Magnetization steps of spins 1/2 on a Möbius ladder with 11 rungs

All 22 sites have spin s = 1/2. H = Σ J Sᵢ·Sⱼ over 33 bonds:
J = 1 on the path 1–2–…–22, 1–12, 1–22, 2–13, 3–14, 4–15, 5–16, 6–17, 7–18, 8–19, 9–20, 10–21, 11–22
Bound the lowest energy E(S) of each total spin. With M the total Sᶻ, which M are provably the ground state's in H − hM?

Bounds on E(S) are rounded outwards (lower ones down, upper ones up). Gaps, steps and percentages come from the printed numbers.

The polarized state has E(11) = 33×0.25 = 8.25. A magnon Σ uᵢS⁻ᵢ lowers this by ε if εuᵢ = Σⱼ J sⱼ(uᵢ − uⱼ). Here Σⱼ J sⱼ is 1.5 on every site, which leads to ε(ε − 3)(ε⁵ − (11/2)ε⁴ + 11ε³ − (77/8)ε² + (55/16)ε − 11/32)²(ε⁵ − (19/2)ε⁴ + 35ε³ − (499/8)ε² + (859/16)ε − 571/32)² = 0. The largest ε is 3. Magnons are bosons whose hard cores and SᶻSᶻ repulsion (J > 0) only raise the energy, so E(11 − k) ≥ 8.25 − 3k, and ε is the saturation field. A mode with this ε has u = 1 on {1,3,5,7,9,11,13,15,17,19,21} and −1 on {2,4,6,8,10,12,14,16,18,20,22}.

For S = 3, split H − 2M into solvable pieces and their symmetry images, whose minima add up to a lower bound. S(A) sums the spins on the sites A, and a ⊗ b → c gives the sizes of two spins and of their sum. M′ is a piece's own M:
  0.5 S₁·S₂ − 0.5M′ is least at 1/2 ⊗ 1/2 → 0: 0.5×(−0.75) − 0.5×0 = −0.375 [22 images]
  0.5 S(1,11)·S(12,22) − 0.5M′ is least at 1 ⊗ 1 → 0: 0.5×(−2) − 0.5×0 = −1 [11 images]
Bonds in several pieces get their full J: 2×0.5 = 1 on 1–2, 1–12 (and bonds equivalent by symmetry). The pieces' fields total 4×0.5 = 2 on every site. The sum is −22×0.375 − 11×1 = −19.25, so at M = S, E(S) ≥ −19.25 + 2S.

A moment bound minimizes ⟨H⟩ requiring only ⟨O†O⟩ ≥ 0 for spin polynomials O of a given degree (at degree 3, scalars and vectors on connected sites), and that S² acts as S(S+1) in the moments used. From degree 2 it also uses two facts about a sector's lowest state: ⟨[H, Sᵢ·Sⱼ×Sₖ]⟩ = 0, and ⟨[O, [H, O]]⟩ ≥ 0 for O = Σ c Sᵢ·Sⱼ. At S = 3 the sizes are 11 (<0.1 s), 591 (3 s) and 1197 (7 s) moments. Certified bounds on E(S), with the pieces retuned for each S:
S | multiplets | magnons ≥ | pieces ≥ | degree 1 ≥ | degree 2 ≥ | degree 3 ≥ | trial ≤
10 | 21 | 5.250 | 5.250 | −9.751 | 5.249 | 5.249 | 5.250
9 | 209 | 2.250 | 2.250 | −12.478 | 2.213 | 2.293 | 2.334
8 | 1309 | −0.750 | −0.750 | −14.932 | −0.615 | −0.508 | −0.419
7 | 5775 | −3.750 | −3.750 | −17.114 | −3.236 | −3.075 | −2.948
6 | 19,019 | −6.750 | −6.750 | −19.023 | −5.590 | −5.373 | −5.217
5 | 48,279 | −9.750 | −9.250 | −20.660 | −7.615 | −7.393 | −7.211
4 | 95,931 | −12.750 | −11.250 | −22.023 | −9.318 | −9.122 | −8.920
3 | 149,226 | −15.750 | −13.250 | −23.114 | −10.709 | −10.543 | −10.328
2 | 177,650 | −18.750 | −13.750 | −23.932 | −11.777 | −11.637 | −11.425
1 | 149,226 | −21.750 | −13.750 | −24.478 | −12.493 | −12.393 | −12.208
0 | 58,786 | −24.750 | −13.750 | −24.751 | −12.813 | −12.749 | −12.728

Relative to the spectrum's width, about 8.25 + 12.728 = 20.978, the worst gaps to the trial energies are 57% for magnons (at S = 0), 14% for pieces (at S = 3), 72% for degree 1 (at S = 10), 1.9% for degree 2 (at S = 5) and 1.0% for degree 3 (at S = 3).

M = S is lowest wherever its trial energy − hS is below the lower bound − hS′ of every other spin S′. That proves these steps below saturation:
  M = 0 between h = 0 and −12.393 + 12.728 = 0.335
  M = 1 between h = −12.208 + 12.749 = 0.541 and −11.637 + 12.208 = 0.571
  M = 7 between h = −2.948 + 5.373 = 2.425 and −0.508 + 2.948 = 2.44
  M = 8 between h = −0.419 + 3.075 = 2.656 and 2.293 + 0.419 = 2.712
  M = 9 between h = 2.334 + 0.508 = 2.842 and 5.25 − 2.334 = 2.916
  M = 10 between h = 5.25 − 2.293 = 2.957 and 8.25 − 5.25 = 3
The widest of these, at M = 0, spans 11% of the saturation field. The table leaves M = 2, 3, 4, 5 and 6 undecided. The graph is bipartite, so Lieb–Mattis gives S = 0 at h = 0 without any numerics.